Three electrons in a triple well, in one dimension

Three electrons (ħ = m = 1) move in the continuum on the whole line, in the potential v(x) = −4.5 exp(−(x + 2)²/0.5625) − 5 exp(−x²/0.5625) − 4 exp(−(x − 2)²/0.5625). They have the softened Coulomb repulsion w(r) = 2/√(r² + 0.0625). E is the lowest doublet, and E′ the lowest quartet.

Bounds, including those on v and orbital energies, are rounded outwards (lower ones down, upper ones up); a tiny safety margin can shift even round values. Gaps come from the printed numbers.

Cutting the line at ±7 with Neumann conditions can only lower E, and v ≥ −0.001 outside. With one, two or three electrons out there, their repulsion dropped and the rest bounded as below, the energy is at least −5.244 − 0.001 = −5.245, −3.380 − 2 × 0.001 = −3.382 or −3 × 0.001 = −0.003. So a lower bound for |x| < 7 holds on the whole line, up to −5.245.

Inside the cuts, orbitals 1 to 5 have energies of at least −3.380, −2.851, −2.472, −0.874, −0.213. Dropping w gives E ≥ −2 × 3.380 − 2.851 = −9.611.

A preliminary trial state gives E ≤ −6.04. Bazley's inequality w ≥ P[P(w + c)⁻¹P]⁻¹P − c holds for any projection P and shift c > 0. If P keeps the orbital products with energy under the cutoff −6.04 + 3c, all others stay at or above −6.04, and a finite matrix gives the bound. Projected singly, the pairs in the orbitals (1,1,2), even or odd under exchange, would trade means for harmonic means:
pair | number | ⟨w⟩ | 1/⟨1/(w + 0.05)⟩ − 0.05
(1,1) even | 1 | 3.763 | 2.389
(1,2) odd | 1.5 | 1.625 − 0.522 ≈ 1.103 | 0.967
(1,2) even | 0.5 | 1.625 + 0.522 ≈ 2.147 | 1.288
First order is about −9.611 + 3.763 + 1.5 × 1.103 + 0.5 × 2.147 ≈ −3.120. The cutoff −5.89 keeps 30 doublets and gives −6.079. The best trial state's main configurations in the first eight orbitals have these uncertified weights.
orbitals | energy | in that matrix's lowest state | in the best trial state
(1,2,3) | −3.380 − 2.851 − 2.472 = −8.703 | 0.6728 | 0.6505
(1,1,3) | −2 × 3.380 − 2.472 = −9.232 | 0.0778 | 0.1065
(1,1,2) | −2 × 3.380 − 2.851 = −9.611 | 0.1107 | 0.0961
(2,2,3) | −2 × 2.851 − 2.472 = −8.174 | 0.0389 | 0.0533
(2,3,3) | −2.851 − 2 × 2.472 = −7.795 | 0.0320 | 0.0283
(1,3,4) | −3.380 − 2.472 − 0.874 = −6.726 | 0.0163 | 0.0186
(1,2,5) | −3.380 − 2.851 − 0.213 = −6.444 | 0.0094 | 0.0096
all others | – | 0.0421 | 0.0371

Rayleigh–Ritz with walls at ±7 gives upper bounds, and gaps are relative to w's effect, 3.56.
c | cutoff | Neumann states | lower | upper | gap | time
0.05 | −5.89 | 30 | −6.079 | −6.010 | 1.9% | 50 ms
0.7 | −3.94 | 90 | −6.055 | −6.042 | 0.37% | 50 ms
1.5 | −1.54 | 271 | −6.0506 | −6.0475 | 0.087% | 0.11 s
3 | 2.96 | 912 | −6.0494 | −6.0482 | 0.034% | 0.53 s
So −6.0494 ≤ E ≤ −6.0482. Removing electrons in turn (the least spin is lowest, by Lieb–Mattis) leaves two electrons in [−5.24389, −5.24386], costing 0.80431 to 0.80554, then one electron in [−3.37961, −3.37960], costing 1.86425 to 1.86429.

The same method encloses the other state.
state | bound without w (inside the cuts) | main orbitals and weight | lower | upper | minus E
lowest quartet | −8.703 | (1,2,3), 95% | −6.02217 | −6.02163 | [0.02603, 0.02777]

Other repulsions give:
w | E | E′ − E (≥ 0 by Lieb–Mattis)
0.2/√(r² + 0.0625) | [−8.9900, −8.9862] | [0.56490, 0.56887]
0.5/√(r² + 0.0625) | [−8.2406, −8.2339] | [0.22655, 0.23388]
1/√(r² + 0.0625) | [−7.4166, −7.4135] | [0.0816, 0.0861]
3/√(r² + 0.0625) | [−4.837, −4.769] | [0, 0.080]